Building Bazley's bound for ¹A₁, ³B₂ and ¹B₂ in Li₃⁷⁺ (isosceles triangle with apex angle 90°, R = 0.5 bohr)

Two electrons move in the continuum around fixed nuclei: Li(1) and Li(3) are each a distance R from Li(2), at an angle of 90°, where R = 0.5. In atomic units Ĥ = h₁ + h₂ + 1/r₁₂, with h = −∇²/2 − 3/r_Li(1) − 3/r_Li(2) − 3/r_Li(3). Energies omit the nuclear repulsion, 2·9/0.5 + 9/0.7071 ≈ 48.728. The point group is C2v, with Li(1) at (0, 0.35, −0.12), Li(2) at (0, 0, 0.24) and Li(3) at (0, −0.35, −0.12). In each of the sectors ¹A₁ (totally symmetric), ³B₂ (transforming like y) and ¹B₂, the levels are E₀ ≤ E₁ ≤ …, with each multiplet counted once. Which configurations carry the lower bound on E₀?

Bounds are rounded outwards (lower ones down, upper ones up). Gaps and percentages come from the printed numbers.

The states of h below −1.89 are counted by the eigenvalues above 1 of its Birman–Schwinger kernel. Expanding that in 1950 Sturmians, with a bound on the rest, shows that eigenvalue number 31 is at most 0.956, so there are only 30: 13×a₁ + 7×b₂ + 7×b₁ + 3×a₂. Gaussian orbitals |i⟩ approximate those, and 4×a₁ + 2×b₂ + a₂ + 2×b₁ more, marked °, allow for correlation. Bounds on their residuals prove h ≥ Σ eᵢ|i⟩⟨i| − 1.89(1 − P), where P projects on all 39. These are the main ones used below, with their radius about the centre of charge, their mean inverse distance from each kind of centre (which shows where they sit) and their e:

orbital | √⟨r²⟩ | ⟨1/r_Li(1)⟩ | ⟨1/r_Li(2)⟩ | e
1a₁ | 0.432 | 2.48 | 3.17 | −17.215
1b₂ | 0.617 | 2.54 | 1.78 | −11.042
2a₁ | 0.676 | 1.77 | 2.35 | −9.290
3a₁ | 1.1 | 1.12 | 1.31 | −6.379
4a₁ | 1.2 | 1.22 | 1.09 | −4.954
2b₂ | 1.3 | 1.07 | 1.05 | −4.767
3b₂ | 1.5 | 0.97 | 0.87 | −4.475
7a₁ | 2.2 | 0.62 | 0.69 | −3.277
8a₁ | 2.3 | 0.65 | 0.60 | −2.717
7b₂ | 2.7 | 0.54 | 0.50 | −2.497
13a₁ | 3.6 | 0.39 | 0.43 | −1.988
14a₁° | 1.3 | 2.31 | 1.66 | −1.036
9b₂° | 1.3 | 2.17 | 1.67 | −0.476
17a₁° | 1.5 | 1.49 | 2.46 | 0.150

Without repulsion a configuration has its bare energy, the sum of its e. A state with an electron outside P is only known to lie above −17.215 − 1.89 = −19.105, a ceiling on every bound from these orbitals. Bazley's projection restores part of the repulsion: by Cauchy–Schwarz, 1/r₁₂ is at least the operator that is (Q r₁₂ Q)⁻¹ on a set Q of configurations and 0 elsewhere, so that replacement lowers every level. A bound is set either by an eigenvalue of the matrix inside Q or by something left outside. Q starts from the lowest configuration. Each later step adds the lowest one outside if that holds the bound down, and otherwise the one that gains most at that step. The first few give a certificate: with their bare energies D on a diagonal and a rounded matrix M ≥ Q r₁₂ Q, completing squares in D + M⁻¹ − x leaves as many negative ones as there are eigenvalues below x. That is done with the exact M⁻¹ and shown rounded, without terms under 0.0005, and rounding M and x can leave it a little below the table's row for the same configurations. The conclusions use each table's last row, and not these short certificates.

¹A₁ has 17·18/2 (a₁⊗a₁) + 9·10/2 (b₂⊗b₂) + 9·10/2 (b₁⊗b₁) + 4·5/2 (a₂⊗a₂) = 253 configurations. From above, 256 correlated Gaussians give −32.1637, which leaves 2.2663 to recover from bare (1a₁)².

added to Q | its bare energy | bound set by | E₀ ≥ | recovered
(1a₁)² | −17.215 − 17.215 = −34.430 | Q's matrix | −32.629 | 79.5%
1a₁ 3a₁ | −17.215 − 6.379 = −23.594 | Q's matrix | −32.572 | 82.0%
(1b₂)² | −11.042 − 11.042 = −22.084 | Q's matrix | −32.532 | 83.7%
1a₁ 17a₁° | −17.215 + 0.150 = −17.065 | Q's matrix | −32.508 | 84.8%
1a₁ 7a₁ | −17.215 − 3.277 = −20.492 | Q's matrix | −32.484 | 85.9%
1a₁ 13a₁ | −17.215 − 1.988 = −19.203 | Q's matrix | −32.459 | 87.0%
(2a₁)² | −9.290 − 9.290 = −18.580 | Q's matrix | −32.440 | 87.8%
all 253 |  | Q's matrix | −32.303 | 93.9%

For the first three, with x = −32.537:

rows of M | rows of M⁻¹, to four decimals | diagonal of D + M⁻¹ − x
0.556  −0.144  −0.109 | 1.9046  0.2290  0.2385 | 0.0116
−0.144  1.102  0.092 | 0.2290  0.9440  −0.0791 | 9.8870
−0.109  0.092  0.782 | 0.2385  −0.0791  1.3213 | 11.7743

The quadratic form is about 11.774(v₃ + 0.020v₁ − 0.007v₂)² + 9.886(v₂ + 0.023v₁)² + 0.0014v₁². Outside Q nothing is below 1a₁ 2a₁ at −26.505, so E₀ ≥ −32.537, against the table's −32.532.

³B₂ has 17·9 (a₁⊗b₂) + 9·4 (b₁⊗a₂) = 189 configurations. From above, 256 correlated Gaussians give −26.8310, which leaves 1.4260 to recover from bare 1a₁ 1b₂.

added to Q | its bare energy | bound set by | E₀ ≥ | recovered
1a₁ 1b₂ | −17.215 − 11.042 = −28.257 | Q's matrix | −27.012 | 87.3%
1b₂ 3a₁ | −11.042 − 6.379 = −17.421 | Q's matrix | −26.985 | 89.2%
1a₁ 3b₂ | −17.215 − 4.475 = −21.690 | Q's matrix | −26.974 | 90.0%
1a₁ 9b₂° | −17.215 − 0.476 = −17.691 | Q's matrix | −26.962 | 90.8%
1a₁ 7b₂ | −17.215 − 2.497 = −19.712 | Q's matrix | −26.953 | 91.4%
1b₂ 17a₁° | −11.042 + 0.150 = −10.892 | Q's matrix | −26.946 | 91.9%
1b₂ 7a₁ | −11.042 − 3.277 = −14.319 | Q's matrix | −26.939 | 92.4%
all 189 |  | Q's matrix | −26.872 | 97.1%

For the first three, with x = −26.977:

rows of M | rows of M⁻¹, to four decimals | diagonal of D + M⁻¹ − x
0.804  −0.150  −0.115 | 1.2847  0.1476  0.0938 | 0.0047
−0.150  1.250  0.087 | 0.1476  0.8203  −0.0378 | 10.3763
−0.115  0.087  1.438 | 0.0938  −0.0378  0.7052 | 5.9922

The quadratic form is about 10.376(v₂ + 0.014v₁ − 0.004v₃)² + 5.992(v₃ + 0.016v₁)² + 0.0012v₁². Outside Q nothing is below 1a₁ 2b₂ at −21.982, so E₀ ≥ −26.977, against the table's −26.974.

¹B₂ has 17·9 (a₁⊗b₂) + 9·4 (b₁⊗a₂) = 189 configurations. From above, 256 correlated Gaussians give −26.0796, which leaves 2.1774 to recover from bare 1a₁ 1b₂.

added to Q | its bare energy | bound set by | E₀ ≥ | recovered
1a₁ 1b₂ | −17.215 − 11.042 = −28.257 | Q's matrix | −26.545 | 78.6%
1a₁ 3b₂ | −17.215 − 4.475 = −21.690 | Q's matrix | −26.504 | 80.5%
1a₁ 9b₂° | −17.215 − 0.476 = −17.691 | Q's matrix | −26.456 | 82.7%
1a₁ 7b₂ | −17.215 − 2.497 = −19.712 | Q's matrix | −26.419 | 84.4%
1b₂ 4a₁ | −11.042 − 4.954 = −15.996 | Q's matrix | −26.403 | 85.1%
1b₂ 14a₁° | −11.042 − 1.036 = −12.078 | Q's matrix | −26.383 | 86.1%
1b₂ 8a₁ | −11.042 − 2.717 = −13.759 | Q's matrix | −26.367 | 86.8%
all 189 |  | Q's matrix | −26.244 | 92.4%

For the first three, with x = −26.46:

rows of M | rows of M⁻¹, to four decimals | diagonal of D + M⁻¹ − x
0.585  −0.150  −0.112 | 1.8122  0.2253  0.2354 | 0.0152
−0.150  1.429  −0.213 | 0.2253  0.7493  0.1734 | 5.5193
−0.112  −0.213  1.066 | 0.2354  0.1734  0.9975 | 9.7665

The quadratic form is about 9.766(v₃ + 0.024v₁ + 0.018v₂)² + 5.516(v₂ + 0.040v₁)² + 0.0007v₁². Outside Q nothing is below 1a₁ 2b₂ at −21.982, so E₀ ≥ −26.46, against the table's −26.456.

Taking out of the full Q every configuration with an orbital of one symmetry lowers the bounds by:

orbitals | ¹A₁ | ³B₂ | ¹B₂
a₁ | 2.127 (to bare (1a₁)²) | 1.385 (to bare 1a₁ 1b₂) | 2.013 (to bare 1a₁ 1b₂)
b₂ | 0.082 | 1.385 (to bare 1a₁ 1b₂) | 2.013 (to bare 1a₁ 1b₂)
b₁ | 0.032 | 0.007 | 0.025
a₂ | 0.003 | 0.007 | 0.025

The full bounds took 32 s. In the vector that attains each (uncertified), the slack comes from the projected repulsion and from replacing h by e. Those two parts reach from the unrounded bound up to that vector's own true energy, and so need not add up to the gap to the Gaussians' upper bound. That gap is also given relative to the ionization energy (the ion's ground energy, from a separate trial function, less this level's upper bound: −17.207 + 32.163 = 14.956 for ¹A₁, −17.207 + 26.831 = 9.624 for ³B₂, −17.207 + 26.079 = 8.872 for ¹B₂).

sector | leading weights | true − projected repulsion | ⟨h₁ + h₂⟩ − bare | gap
¹A₁ | (1a₁)² 0.996, 1a₁ 3a₁ 0.0015, (1b₂)² 0.00084 | 2.2055 − 2.0735 = 0.1320 | 0.0178 | 0.1393 (0.93%)
³B₂ | 1a₁ 1b₂ 0.998, 1a₁ 3b₂ 0.00059, 1b₂ 3a₁ 0.00040 | 1.3863 − 1.3657 = 0.0206 | 0.0220 | 0.0410 (0.43%)
¹B₂ | 1a₁ 1b₂ 0.992, 1a₁ 3b₂ 0.0032, 1a₁ 9b₂° 0.0014 | 2.0957 − 1.9445 = 0.1512 | 0.0283 | 0.1644 (1.9%)